A sum of squares for the Hubbard model on a tetrahedron

The operator cᵢσ removes an electron of spin σ, with nᵢσ = c†ᵢσcᵢσ and nᵢ = nᵢ↑ + nᵢ↓. Summing over both spins, over all sites and over the bonds 1–2, 1–3, 1–4, 2–3, 2–4, 3–4, H = −Σ t(c†ᵢσcⱼσ + h.c.) + Σ U nᵢ↑nᵢ↓. There are N particles. Enclose the lowest eigenvalue E₀ for
  (a) t = 1; U = 4; N = 5
  (b) t = 3 on 1–2, 2–3, 2–4 and −2 elsewhere; U = 8; N = 2

Bounds are rounded outwards (lower ones down, upper ones up). Unless stated otherwise, percentages come from the rounded numbers as printed.

(a) The aim is to write the energy as a constant plus squares A†A, whose means cannot be negative. H is unchanged by complex conjugation, ↑ ↔ ↓ and the site permutations (1 2 3 4) and (1 2). Average the ground state over the group that these generate, and write ≃ between operators that then have equal means. Then H ≃ −24c†₁↑c₂↑ + 16n₁↑n₁↓. Take
  A₁ = c†₁↑ + c†₂↑ + c†₃↑ + c†₄↑
    A₁†A₁ = 4 − n₁↑ − n₂↑ − n₃↑ − n₄↑ − (c†₁↑c₂↑ + c†₁↑c₃↑ + c†₁↑c₄↑ + c†₂↑c₃↑ + c†₂↑c₄↑ + c†₃↑c₄↑ + h.c.) ≃ 4 − 4n₁↑ − 12c†₁↑c₂↑
  A₂ = c†₁↑c†₁↓ (a Q condition, as squares of pairs c†c† are called)
    A₂†A₂ = 1 − n₁↑ − n₁↓ + n₁↑n₁↓ ≃ 1 − 2n₁↑ + n₁↑n₁↓
  (Σn − 5) ≃ −5 + 8n₁↑, whose mean is 0
Let W = 2A₁†A₁ + 16A₂†A₂ + 5(Σn − 5), and compare it with the energy term by term:
operator | coefficient in W | in H
c†₁↑c₂↑ | 2·(−12) = −24 | −24
n₁↑n₁↓ | 16 | 16
n₁↑ | 2·(−4) + 16·(−2) + 5·8 = 0 | 0
1 | 2·4 + 16 + 5·(−5) = −1 | 0
So H ≃ W + 1. As ⟨W⟩ ≥ 0, E₀ ≥ 1.

For an upper bound, take the state (unnormalized; a ket lists its sites' occupations 0, ↑, ↓ or 2, and its own creation operators stand in the order of those sites, ↑ before ↓):
  |2↑↑↓⟩ + |2↑↓↑⟩ + |2↓↑↑⟩ − |↑2↑↓⟩ − |↑2↓↑⟩ + |↑↑2↓⟩ − |↑↑↓2⟩ + |↑↓2↑⟩ − |↑↓↑2⟩ − |↓2↑↑⟩ + |↓↑2↑⟩ − |↓↑↑2⟩ on sites 1, 2, 3 and 4, with ⟨c†₁↑c₂↑⟩ = ⟨c†₁↑c₃↑⟩ = ⟨c†₁↑c₄↑⟩ = ⟨c†₂↑c₃↑⟩ = ⟨c†₂↑c₄↑⟩ = ⟨c†₃↑c₄↑⟩ = 1/12, ⟨c†₁↓c₂↓⟩ = ⟨c†₁↓c₃↓⟩ = ⟨c†₁↓c₄↓⟩ = ⟨c†₂↓c₃↓⟩ = ⟨c†₂↓c₄↓⟩ = ⟨c†₃↓c₄↓⟩ = 1/6, ⟨n₁↑n₁↓⟩ = ⟨n₂↑n₂↓⟩ = ⟨n₃↑n₃↓⟩ = ⟨n₄↑n₄↓⟩ = 1/4
This gives −12·(1/12) − 12·(1/6) = −3 from the hopping and 16·(1/4) = 4 from the interaction. So ⟨H⟩ = 1. The bounds meet, so E₀ = 1.

(b) H is unchanged by complex conjugation, ↑ ↔ ↓ and the site permutations (1 3 4) and (1 3). Average the ground state over the group that these generate, and write ≃ between operators that then have equal means. Then H ≃ −36c†₁↑c₂↑ + 24c†₁↑c₃↑ + 24n₁↑n₁↓ + 8n₂↑n₂↓. Take
  A₁ = 6c₁↑ − 8c₂↑ + 6c₃↑ + 6c₄↑ − n₂↓c₂↑
    A₁†A₁ = 36n₁↑ + 64n₂↑ + 36n₃↑ + 36n₄↑ + 17n₂↑n₂↓ − (48c†₁↑c₂↑ − 36c†₁↑c₃↑ − 36c†₁↑c₄↑ + 48c†₂↑c₃↑ + 48c†₂↑c₄↑ − 36c†₃↑c₄↑ + 6n₂↓c†₁↑c₂↑ + 6n₂↓c†₂↑c₃↑ + 6n₂↓c†₂↑c₄↑ + h.c.) ≃ 108n₁↑ + 64n₂↑ − 288c†₁↑c₂↑ + 216c†₁↑c₃↑ + 17n₂↑n₂↓ − 36n₂↑c†₁↓c₂↓
  A₂ = 2c†₁↑c†₂↓ + 5c†₂↑c†₂↓ − 2c†₂↓c†₃↑ − 2c†₂↓c†₄↑ (a Q condition)
    A₂†A₂ = 37 − 4n₁↑ − 25n₂↑ − 37n₂↓ − 4n₃↑ − 4n₄↑ + 4n₁↑n₂↓ + 25n₂↑n₂↓ + 4n₂↓n₃↑ + 4n₂↓n₄↑ − (10c†₁↑c₂↑ + 4c†₁↑c₃↑ + 4c†₁↑c₄↑ + 10c†₂↑c₃↑ + 10c†₂↑c₄↑ + 4c†₃↑c₄↑ − 10n₂↓c†₁↑c₂↑ − 4n₂↓c†₁↑c₃↑ − 4n₂↓c†₁↑c₄↑ − 10n₂↓c†₂↑c₃↑ − 10n₂↓c†₂↑c₄↑ − 4n₂↓c†₃↑c₄↑ + h.c.) ≃ 37 − 12n₁↑ − 62n₂↑ − 60c†₁↑c₂↑ − 24c†₁↑c₃↑ + 12n₁↑n₂↓ + 25n₂↑n₂↓ + 60n₂↑c†₁↓c₂↓ + 24n₂↑c†₁↓c₃↓
  A₃ = 2c†₂↑c₁↓ − c†₂↑c₂↓ + 2c†₂↑c₃↓ + 2c†₂↑c₄↓ (a G condition, as squares of one-body operators are called)
    A₃†A₃ = 4n₁↓ + n₂↓ + 4n₃↓ + 4n₄↓ − 4n₁↓n₂↑ − n₂↑n₂↓ − 4n₂↑n₃↓ − 4n₂↑n₄↓ − (2c†₁↓c₂↓ − 4c†₁↓c₃↓ − 4c†₁↓c₄↓ + 2c†₂↓c₃↓ + 2c†₂↓c₄↓ − 4c†₃↓c₄↓ − 2n₂↑c†₁↓c₂↓ + 4n₂↑c†₁↓c₃↓ + 4n₂↑c†₁↓c₄↓ − 2n₂↑c†₂↓c₃↓ − 2n₂↑c†₂↓c₄↓ + 4n₂↑c†₃↓c₄↓ + h.c.) ≃ 12n₁↑ + n₂↑ − 12c†₁↑c₂↑ + 24c†₁↑c₃↑ − 12n₁↑n₂↓ − n₂↑n₂↓ + 12n₂↑c†₁↓c₂↓ − 24n₂↑c†₁↓c₃↓
  (Σn − 2) ≃ −2 + 6n₁↑ + 2n₂↑, whose mean is 0
Let W = 2A₁†A₁ + A₂†A₂ + A₃†A₃ − 36(Σn − 2):
operator | in W | in 18H
c†₁↑c₂↑ | 2·(−288) − 60 − 12 = −648 | −648
c†₁↑c₃↑ | 2·216 − 24 + 24 = 432 | 432
n₁↑n₁↓ | 0 | 432
n₂↑n₂↓ | 2·17 + 25 − 1 = 58 | 144
n₁↑ | 2·108 − 12 + 12 − 36·6 = 0 | 0
n₂↑c†₁↓c₂↓ | 2·(−36) + 60 + 12 = 0 | 0
n₂↑ | 2·64 − 62 + 1 − 36·2 = −5 | 0
n₁↑n₂↓ | 12 − 12 = 0 | 0
n₂↑c†₁↓c₃↓ | 24 − 24 = 0 | 0
1 | 37 − 36·(−2) = 109 | 0
So 18H ≃ W − 109 + 5n₂↑ + 432n₁↑n₁↓ + 86n₂↑n₂↓. As ⟨W⟩ ≥ 0 and products of n's have means in [0, 1] and the other terms in [−½, ½], E₀ ≥ −109/18 ≥ −6.0556.

For an upper bound, take the state:
  6|↑↓00⟩ + 4|↑0↓0⟩ + 3|↑00↓⟩ + 6|↓↑00⟩ + 4|↓0↑0⟩ + 3|↓00↑⟩ + 3|0↑↓0⟩ + 3|0↑0↓⟩ + 3|0↓↑0⟩ + 3|0↓0↑⟩ on sites 1, 2, 3 and 4, with ⟨c†₁↑c₂↑⟩ = ⟨c†₁↓c₂↓⟩ = ⟨c†₃↑c₄↑⟩ = ⟨c†₃↓c₄↓⟩ = 21/158, ⟨c†₁↑c₃↑⟩ = ⟨c†₁↓c₃↓⟩ = ⟨c†₁↑c₄↑⟩ = ⟨c†₁↓c₄↓⟩ = −9/79, ⟨c†₂↑c₃↑⟩ = ⟨c†₂↓c₃↓⟩ = 12/79, ⟨c†₂↑c₄↑⟩ = ⟨c†₂↓c₄↓⟩ = 9/79, ⟨n₁↑n₁↓⟩ = ⟨n₂↑n₂↓⟩ = ⟨n₃↑n₃↓⟩ = ⟨n₄↑n₄↓⟩ = 0
This gives −4·(21/158) + 16·(−9/79) − 12·(12/79) − 12·(9/79) = −438/79 from the hopping and 0 from the interaction. So ⟨H⟩ = −438/79 ≤ −5.5443.

Hence −6.0556 ≤ E₀ ≤ −5.5443, a gap of 9.2% of the energy that the trial state gains by hopping (5.544). Numerically (uncertified) E₀ ≈ −5.5678, so the lower bound has 95% of the slack. Of the unrounded lower bound's slack in the ground state, in shares rounded to add up, the squares in turn hold 6%, 68%, 7%, and the leftover terms 19%.